Testing second-order perturbation theory for a quadratic-plus-quartic potential on the line

A particle on the line has H = −d²/dx² + V with V = x⁴/10 + x²/3 (ħ²/2m = 1). E₀ is its lowest energy. Let C be the energy through second order in P = x⁴/10 − 2x²/3. First order is too high and the second-order term is negative, which suggests E₀ ≥ C. Prove or refute this.

Bounds are rounded outwards (lower ones down, upper ones up), and in the proof C is rounded towards E₀. Gaps and percentages come from the rounded numbers as printed.

The ground state has no node, so work among even states. By symmetry all formulas are written for x > 0.

Without P the state is φ = e^(−x²/2), at energy 1. Averaging over the normalized φ², ⟨xⁿ⁺²⟩/⟨xⁿ⟩ = (n + 1)/2, so ⟨x²⟩ = 1/2, ⟨x⁴⟩ = 3/4, ⟨x⁶⟩ = 15/8 and ⟨x⁸⟩ = 105/16. Then the first order is ⟨x⁴/10 − 2x²/3⟩ = 3/40 − 1/3 = −31/120. The correction gφ solves −g″ + 2xg′ = −x⁴/10 + 2x²/3 − 31/120, and matching powers gives g = 31x²/240 − x⁴/80. The second order is
  ⟨g(P + 31/120)⟩ = ⟨−x⁸/800 + 17x⁶/800 − 2573x⁴/28800 + 961x²/28800⟩ = −21/2560 + 51/1280 − 2573/38400 + 961/57600 = −269/14400
so C = 1 − 31/120 − 269/14400 = 10411/14400 > 0.7229.

Take ψ = (1 + 5x²/16)φ with φ = e^(−5x²/8), so that ψ′/φ = −25x³/64 − 5x/8. Averaging over the normalized φ², ⟨xⁿ⁺²⟩/⟨xⁿ⟩ = 2(n + 1)/5, so ⟨x²⟩ = 2/5, ⟨x⁴⟩ = 12/25, ⟨x⁶⟩ = 24/25 and ⟨x⁸⟩ = 336/125. Then
  norm = ⟨25x⁴/256 + 5x²/8 + 1⟩ = 3/64 + 1/4 + 1 = 83/64
  kinetic = ⟨625x⁶/4096 + 125x⁴/256 + 25x²/64⟩ = 75/512 + 15/64 + 5/32 = 275/512
  potential = ⟨5x⁸/512 + 73x⁶/768 + 37x⁴/120 + x²/3⟩ = 21/800 + 73/800 + 37/250 + 2/15 = 2393/6000
and E₀ ≤ (275/512 + 2393/6000)/(83/64) < 0.7217. That is less than C, so the claim is false.

A valid lower bound. For real W(x), integrating ‖ψ′ + Wψ‖² by parts gives H = A†A + U, with A = d/dx + W and U = V + W′ − W² (W(0) = 0 leaves no boundary term). As A†A ≥ 0, E₀ ≥ inf U, and a number lies under U if the difference can be written with no negative term. With W = bx² + ax, U = (1/10 − b²)x⁴ − 2abx³ + (1/3 − a²)x² + 2bx + a, and inf U is largest near a = 0.686 and b = 0.0740. For W = 2x²/25 + 17x/25,
  W′ = 4x/25 + 17/25 and W² = 4x⁴/625 + 68x³/625 + 289x²/625
  U = 117x⁴/1250 − 68x³/625 − 242x²/1875 + 4x/25 + 17/25
  U − 17/25 = (117/1250)x²(x − 1)² + (49/625)x(x − 835/588)² + 67x/35280 ≥ 0
so E₀ ≥ 17/25 = 0.68.

So 0.6800 ≤ E₀ ≤ 0.7217, a gap of 5.8% of the zero-point energy. Numerically (uncertified) E₀ ≈ 0.72097. On the same scale the lower bound misses it by 5.7%, and the upper by 0.10%. C ≈ 0.72299 lies above the numerical E₀ by 0.28% of that scale.